Sums of squares for the gap of a qutrit chain with a matrix-product ground state

On an infinite chain with the states |0⟩, |1⟩, |2⟩, Ω has amplitudes ⋯A(s₁)A(s₂)⋯, where
A(0) = [[1,2], [2,−1]]
A(1) = [[0,1], [−1,0]]
A(2) = [[1,−1], [0,2]]
In H = Σhᵢ, each h projects 2 adjacent sites on the kernel of their density matrix in Ω. Bound the bulk gap Δ.

All bounds are rounded outwards (lower ones down, upper ones up). The percentage width comes from the printed bounds.

The entries of A(s₁)A(s₂) give the 2-site states that occur in Ω:
(1,1): 5|00⟩ − 2|01⟩ + |02⟩ + 2|10⟩ − |11⟩ − |20⟩ + |21⟩ + |22⟩
(1,2): |01⟩ + 3|02⟩ − |10⟩ + 2|12⟩ + 3|20⟩ + |21⟩ − 3|22⟩
(2,1): |01⟩ + 2|02⟩ − |10⟩ − |12⟩ + 4|20⟩ − 2|21⟩
(2,2): 5|00⟩ + 2|01⟩ − 4|02⟩ − 2|10⟩ − |11⟩ + |12⟩ − 2|20⟩ + 4|22⟩
They span 4 of 9 dimensions. Products of length 2 span all 2×2 matrices and 3 sites have exactly 4 zero-energy states. So on any longer stretch those differ only by their end indices, and Ω is the infinite chain's only one. The range of h is the orthogonal complement, spanned by these vectors:
|01⟩ + |10⟩
|00⟩ − 2|02⟩ + |11⟩ − 2|12⟩ + |20⟩ + |21⟩ − 2|22⟩
|00⟩ − |02⟩ − |11⟩ − |20⟩ − 3|21⟩ − 3|22⟩
|00⟩ + 2|01⟩ + |02⟩ − |10⟩ − 3|12⟩ − 2|20⟩ − 2|22⟩
|00⟩ + 5|11⟩

The transfer map E(X) = ΣA(s)XA(s)ᵀ is [[2,1,1,6], [2,1,3,−4], [2,3,1,−4], [5,−2,−2,5]] on X₁₁,X₁₂,X₂₁,X₂₂. From (x + 2)(x − 10)(x² − x − 22) = 0 its top eigenvalue is λ = 10, with left eigenvector L = [[2,−1], [−1,4]] and right R = [[7,−5], [−5,11]]. The next in modulus is 5.22, so the correlation length is 1.54.

One site has density matrix [[172,−12,−141], [−12,20,−1], [−141,−1,148]]/340. A single mode Σₓe^(ikx)(Oₓ − ⟨O⟩)Ω is orthogonal to Ω, so Δ is at most its energy f/S, where f and S are the Fourier sums over all x of ⟨O₀†HOₓ⟩ and of the connected Cₓ = ⟨O₀†Oₓ⟩. Cₓ and S come from unrounded values:
O | ⟨O⟩ | C₀, C₁, C₂ | f | k | S | Δ ≤
|0⟩⟨0| | 43/85 | 0.250, −0.00592, 0.00255 | 0.348 − 0.0556 cos k | 0 | 0.242 | 1.21
|0⟩⟨1| | −3/85 | 416/7225, −0.0301, 0.0152 | 0.0360 − 0.00779 cos k | π | 0.172 | 0.255
|0⟩⟨2| | −141/340 | 0.263, 0.0404, 0.0188 | 0.308 − 0.0253 cos k | 0 | 0.424 | 0.667
|1⟩⟨0| | −3/85 | 0.505, −0.0301, 0.0152 | 0.5454 + 0.09820 cos k | π | 681/1100 | 0.723
|1⟩⟨1| | 1/17 | 16/289, 0.00654, 0.00336 | 0.07394 − 0.01709 cos k | 0 | 0.08257 | 0.689
|1⟩⟨2| | −1/340 | 0.435, 0.0141, 0.00334 | 0.4669 + 0.1598 cos k | π | 0.4201 | 0.732
|2⟩⟨0| | −141/340 | 0.334, 0.0404, 0.0188 | 0.359 − 0.0483 cos k | 0 | 0.495 | 0.628
|2⟩⟨1| | −1/340 | 0.0588, 0.0141, 0.00334 | 0.0511 + 0.0307 cos k | π | 0.0436 | 0.468
|2⟩⟨2| | 37/85 | 0.246, −9/7225, 0.00511 | 0.298 − 0.0606 cos k | 0 | 0.258 | 0.921
Optimizing a plane wave of one tensor B that replaces the A's on 1, 2, 3, 4, 5 sites (8, 24, 72, 216, 648 parameters, 2 s) gives Δ ≤ 0.116, 0.109, 0.107, 0.106, 0.106 at k = 0.

Lower bounds. Let εₘ be the least nonzero level of m consecutive terms with open ends. Terms more than 1 apart commute, so their products are ≥ 0, and ‖h‖ ≤ 1. Squaring the block and adding its translates, as Knabe did, then gives Δ ≥ (mεₘ − 1)/(m − 1), which no length below makes positive. More flexibly, a semidefinite program makes Σᵢⱼhᵢhⱼ/(m − |i − j|) − γΣhᵢ/m + Y⊗1 − 1⊗Y ≥ 0 on the block, where Y acts on the excited states of m − 1 terms, within each class of strings that they connect. Over all translates Y cancels and only distant products are missing, so H² ≥ γH and Δ ≥ γ.
m | largest matrix | εₘ ≥ | unknowns in Y | γ | seconds
2 | 27 | 0.1552 | 15 | fails (≈ −0.24) | 0.02
3 | 81 | 0.1424 | 276 | 0.0274 | 0.2
4 | 243 | 0.1056 | 3003 | 0.0573 | 11

What mattered at m = 3. Each version of that inequality is limited by a worst block state (uncertified), whose products at distance 0, 1, … add up to about the best γ, in units of its energy. With Y = 0 it has 19, 52, 29% of its energy on successive terms, whereas Y forces equal shares.
version | products by distance | γ
Y = 0 | 1.000, −1.291, 0.038 | none
no products beyond distance 1 | 1.000, −1.133 | none
full | 1.0000, −1.0118, 0.0392 | 0.0274

So 0.0573 ≤ Δ ≤ 0.106, a width of 46% of the upper bound. A ring of 9 sites has gap 0.0890 (uncertified).